3-state Potts model on the maple-leaf lattice, with J₁, J₁′, J₁″, J₂ and J₃

The infinite maple-leaf lattice consists of the integer points (x, y) with x + 3y not divisible by 7, with metric R² = x² + xy + y². Each site has one of 3 colours s, and H = Σ J δ(sᵢ, sⱼ), counting each pair once, with couplings labelled by symmetry class.

class | R² | example | pairs per site
1 | 1 | (1,0) to (2,0) | 1
1′ | 1 | (1,0) to (0,1) | 1
1″ | 1 | (0,1) to (1,1) | 1/2
2 | 3 | (−1,0) to (0,1) | 1
3 | 4 | (1,0) to (3,0) | 1

Bound the ground-state energy per site, E₀, for (J₁, J₁′, J₁″, J₂, J₃) = (6, 4, 6, 2, −1), (6, −4, −1, 1, 2), (−5, −3, 3, 3, 2) and (8, 2, 4, 3, −1).

With spatial averages P = ⟨δ(sᵢ, sⱼ)⟩, the energy per site is E = J₁P₁ + J₁′P₁′ + (1/2)J₁″P₁″ + J₂P₂ + J₃P₃. An inequality that holds in every state of a small cluster can be averaged over all the cluster's symmetry images. That makes it a linear constraint on these moments in any configuration, periodic or not. Below, a, b, c, … are the values on a cluster's sites, in order, and brackets give the classes of their pairs. Each step adds a constraint that the last optimum violates, and minimizes E again. The steps were picked from a wider search, with the final certificate known.

For (6, 4, 6, 2, −1), E = 6P₁ + 4P₁′ + 3P₁″ + 2P₂ − P₃. Term by term, E ≥ −1 at the moments (P₁, P₁′, P₁″, P₂, P₃) = (0, 0, 0, 0, 1).
On the right triangle a (1,0), b (2,0), c (0,2) [ab in class 1; ac in a further class 2″, with R² = 3; bc in 3], weights 1, 1, −1 give ⟨Σ N²⟩ = 3 + 2P₁ − 2P₃ − 2P₂″ ≥ 1, or 1 + P₁ − P₃ − P₂″ ≥ 0. Here N is the total weight of the sites of one colour, and 3 integers with a given sum have the least Σ N² when as equal as possible. On the rhombus a (1,0), b (0,1), c (1,1), d (0,2) [ac, bd in 1; ab, cd in 1′; bc in 1″; ad in 2″], unit weights give ⟨Σ N²⟩ = 4 + 4P₁ + 4P₁′ + 2P₁″ + 2P₂″ ≥ 4+1+1, or −1 + 2P₁ + 2P₁′ + P₁″ + P₂″ ≥ 0. Adding these two cancels P₂″ and leaves L₁ = 3P₁ + 2P₁′ + P₁″ − P₃ ≥ 0. It was −1 at the last optimum; now linear programming gives E ≥ 0 at (0, 0, 0, 0, 0).
On a (1,−1), b (1,0), c (0,1), d (1,1) [bd in 1; ab, bc in 1′; cd in 1″; ac in 2; ad in 3], unit weights give ⟨Σ N²⟩ = 4 + 2P₁ + 4P₁′ + 2P₁″ + 2P₂ + 2P₃ ≥ 4+1+1, or L₂ = −1 + P₁ + 2P₁′ + P₁″ + P₂ + P₃ ≥ 0. It was −1; now E ≥ 1/2 at (0, 1/4, 0, 0, 1/2).
On (2,0), (0,1), (0,2) [bc in 1; ab in a further class 2′, with R² = 3; ac in 3], weights −1, 1, 1 give ⟨Σ N²⟩ = 3 + 2P₁ − 2P₃ − 2P₂′ ≥ 1, or 1 + P₁ − P₃ − P₂′ ≥ 0. On the rhombus a (1,0), b (2,0), c (0,1), d (1,1) [ab, ad, bd in 1; ac in 1′; cd in 1″; bc in 2′], unit weights give ⟨Σ N²⟩ = 4 + 6P₁ + 2P₁′ + 2P₁″ + 2P₂′ ≥ 4+1+1, or −1 + 3P₁ + P₁′ + P₁″ + P₂′ ≥ 0. Adding these two cancels P₂′ and leaves L₃ = 4P₁ + P₁′ + P₁″ − P₃ ≥ 0. It was −1/4; now E ≥ 5/8 at (1/8, 1/8, 0, 0, 5/8).
On a (1,0), b (2,0), c (0,1), d (1,1), e (2,1), f (0,2), with [ab] for δ(a, b), add these lines, whose means follow the arrows:
  2([ab] + [ad] + [cf]) + [bd] → 7P₁
  2[ac] + [de] + [df] → 4P₁′
  2[cd] + [be] → 3P₁″
  [ef] → P₂
  −[bf] → −P₃
Over 3⁶ states the least sum is 1, so L₄ = −1 + 7P₁ + 4P₁′ + 3P₁″ + P₂ − P₃ ≥ 0. It was −1/4; now E ≥ 3/4 at (1/4, 0, 0, 0, 3/4).
The certificate is E − 3/4 = (3/4)L₁ + (1/4)L₂ + (1/2)L₄ + (1/2)P₁″ + (5/4)P₂, in which no term is negative. From above, a search of periodic cells suggests colour 1 at (0,−1), (2,−1), (5,0), (0,1), (2,1), (3,2), (0,3), (0,5); colour 2 at (1,−1), (−3,0), (3,0), (−1,1), (1,1), (3,1), (5,1), (1,3); otherwise colour 3, with periods (6,−2), (2,4) (24-site cell). Per cell 6 of 24, 0 of 24, 0 of 12, 0 of 24 and 18 of 24 pairs are alike, which matches the optimum, so E₀ = 3/4.
Relative to the ordering energy (a uniformly random configuration’s energy minus this one’s), 14/3 − 3/4 = 47/12, the gap went 45%, 19%, 6.4%, 3.2%, 0, and dropping one constraint reopens it to 0.91% (L₁) or 3.2% (L₄). Dropping just L₂ costs nothing. For general couplings the multipliers are (4J₁′ − 3J₁ − 5J₃)/4 on L₁, (2J₁′ + J₃ − J₁)/4 on L₂, (J₁ − J₁′ + J₃)/2 on L₄, (J₁″ − J₁ − J₃)/2 on P₁″ and (4J₂ − J₁ − 3J₃)/4 on P₂. Varying J₁′ alone, the proof holds for 7/2 ≤ J₁′ ≤ 5.

For (6, −4, −1, 1, 2), E = 6P₁ − 4P₁′ − (1/2)P₁″ + P₂ + 2P₃. With L₁ to L₄, E ≥ −9/2 at (0, 1, 1, 0, 0).
On (1,0), (−1,1), (0,1) [ac, bc in 1′; ab in 2], weights 1, 1, −1 give ⟨Σ N²⟩ = 3 − 4P₁′ + 2P₂ ≥ 1, or L₅ = 1 − 2P₁′ + P₂ ≥ 0. It was −1; now E ≥ −7/2 at (0, 1, 1, 1, 0).
On (0,1), (1,1), (0,3) [ab in 1″; bc in 2; ac in 3], weights 1, −1, 1 give ⟨Σ N²⟩ = 3 − 2P₁″ − 2P₂ + 2P₃ ≥ 1, or L₆ = 1 − P₁″ − P₂ + P₃ ≥ 0. It was −1; now E ≥ −3 at (0, 1, 0, 1, 0).
The certificate is E + 3 = (3/2)L₅ + (1/2)L₆ + 6P₁ + (1 − P₁′) + (3/2)P₃. Take colour 1 where x − 4y ≡ 1, 4, 5, 16, 17, 20 mod 21; colour 2 for 9, 10, 13, 15, 18, 19; otherwise colour 3 (18-site cell). Per cell 0 of 18, 18 of 18, 0 of 9, 18 of 18 and 0 of 18 pairs are alike, which matches the optimum, so E₀ = −3.
Relative to the ordering energy, 3/2 + 3 = 9/2, the gap went 33%, 11%, 0, and dropping one constraint reopens it to 33% (L₅) or 11% (L₆). The simpler choice of colour 1 where 2x − y ≡ 1, 6, 9, 12 mod 14; colour 2 for 3, 4, 10, 11; otherwise colour 3 (12-site cell) has moments (0, 1/3, 2/3, 0, 0), so the certificate's nonzero terms are L₅ = 1/3, L₆ = 1/3 and 1 − P₁′ = 2/3, and it lies (3/2)·(1/3) + (1/2)·(1/3) + 2/3 = 4/3 above the lower bound.

For (−5, −3, 3, 3, 2), E = −5P₁ − 3P₁′ + (3/2)P₁″ + 3P₂ + 2P₃. With L₁ to L₆, E ≥ −13/2 at (1, 1/2, 0, 0, 0).
On (1,0), (2,0), (3,0) [ab in 1; bc in 1′; ac in 3], weights 1, −1, 1 give ⟨Σ N²⟩ = 3 − 2P₁ − 2P₁′ + 2P₃ ≥ 1, or L₇ = 1 − P₁ − P₁′ + P₃ ≥ 0. It was −1/2; now E ≥ −11/2 at (1, 1/2, 0, 0, 1/2).
On (1,0), (0,1), (1,1) [ac in 1; ab in 1′; bc in 1″], weights −1, 1, 1 give ⟨Σ N²⟩ = 3 − 2P₁ − 2P₁′ + 2P₁″ ≥ 1, or L₈ = 1 − P₁ − P₁′ + P₁″ ≥ 0. It was −1/2; now E ≥ −5 at (1, 0, 0, 0, 0).
On (2,0), (0,1), (0,2) [bc in 1; ab in 2′; ac in 3], weights 1, −1, 1 give ⟨Σ N²⟩ = 3 − 2P₁ + 2P₃ − 2P₂′ ≥ 1, or 1 − P₁ + P₃ − P₂′ ≥ 0. On (0,1), (2,1), (0,2) [ac in 1; bc in 2; ab in a further class 3′, with R² = 4], weights −1, 1, 1 give ⟨Σ N²⟩ = 3 − 2P₁ + 2P₂ − 2P₃′ ≥ 1, or 1 − P₁ + P₂ − P₃′ ≥ 0. On a (2,−1), b (1,0), c (0,1), d (2,1) [bc in 1′; ab in 1″; bd in 2′; ac, ad, cd in 3′], unit weights give ⟨Σ N²⟩ = 4 + 2P₁′ + 2P₁″ + 2P₂′ + 6P₃′ ≥ 4+1+1, or −1 + P₁′ + P₁″ + P₂′ + 3P₃′ ≥ 0. Adding these three with weights 1, 3 and 1 cancels P₂′ and P₃′ and leaves L₉ = 3 − 4P₁ + P₁′ + P₁″ + 3P₂ + P₃ ≥ 0. It was −1; now E ≥ −29/6 at (1, 1/3, 1/3, 0, 1/3).
The certificate is E + 29/6 = (11/6)L₇ + (4/3)L₈ + (1/6)L₉ + (7/6)(1 − P₁) + (5/2)P₂. Take colour 1 where x − 4y ≡ 1, 2, 5, 6, 10, 18 mod 21; colour 2 for 3, 4, 8, 9, 19, 20; otherwise colour 3 (18-site cell). Per cell 18 of 18, 6 of 18, 3 of 9, 0 of 18 and 6 of 18 pairs are alike, which matches the optimum, so E₀ = −29/6.
Relative to the ordering energy, −1/2 + 29/6 = 13/3, the gap went 38%, 15%, 3.8%, 0, and dropping one constraint reopens it to 21% (L₇), 15% (L₈) or 3.8% (L₉). For general couplings the multipliers are (4J₃ − 2J₁′ − J₁″)/6 on L₇, (J₁″ − J₁′ − J₃)/3 on L₈, (2J₁′ + J₁″ + 2J₃)/6 on L₉, (−6J₁ − 4J₁′ − 5J₁″ − 10J₃)/6 on (1 − P₁) and (2J₂ − 2J₁′ − J₁″ − 2J₃)/2 on P₂. Varying J₂ alone, the proof holds for J₂ ≥ 1/2. Below 1/2 the structure is beaten by colour 1 where 2x − y ≡ 1, 2, 4, 10, 12, 13 mod 21; colour 2 for 3, 5, 6, 15, 16, 18; otherwise colour 3 (18-site cell), with moments (1, 0, 0, 1/3, 0).

For (8, 2, 4, 3, −1), E = 8P₁ + 2P₁′ + 2P₁″ + 3P₂ − P₃. With L₁ to L₉, E ≥ 1/3 at (0, 1/3, 0, 0, 1/3).
The certificate is E − 1/3 = (1/3)L₂ + (4/3)L₃ + (7/3)P₁ + (1/3)P₁″ + (8/3)P₂. Take colour 1 where 2x − y ≡ 4, 6 mod 7; colour 2 for 1, 5; otherwise colour 3 (6-site cell). Per cell 0 of 6, 3 of 6, 0 of 3, 0 of 6 and 3 of 6 pairs are alike, and the moments are (0, 1/2, 0, 0, 1/2), so 1/3 ≤ E₀ ≤ 1/2. The gap, (1/3)·(1/2) = 1/6, comes from L₂ = 1/2. The search did not close it.
Relative to the ordering energy, 14/3 − 1/2 = 25/6, the gap is 4.0%, and dropping one constraint widens it to 12% (L₃). Dropping just L₂ costs nothing.

The searches whose results were kept took 0.1 s, with candidate clusters and inequalities already listed.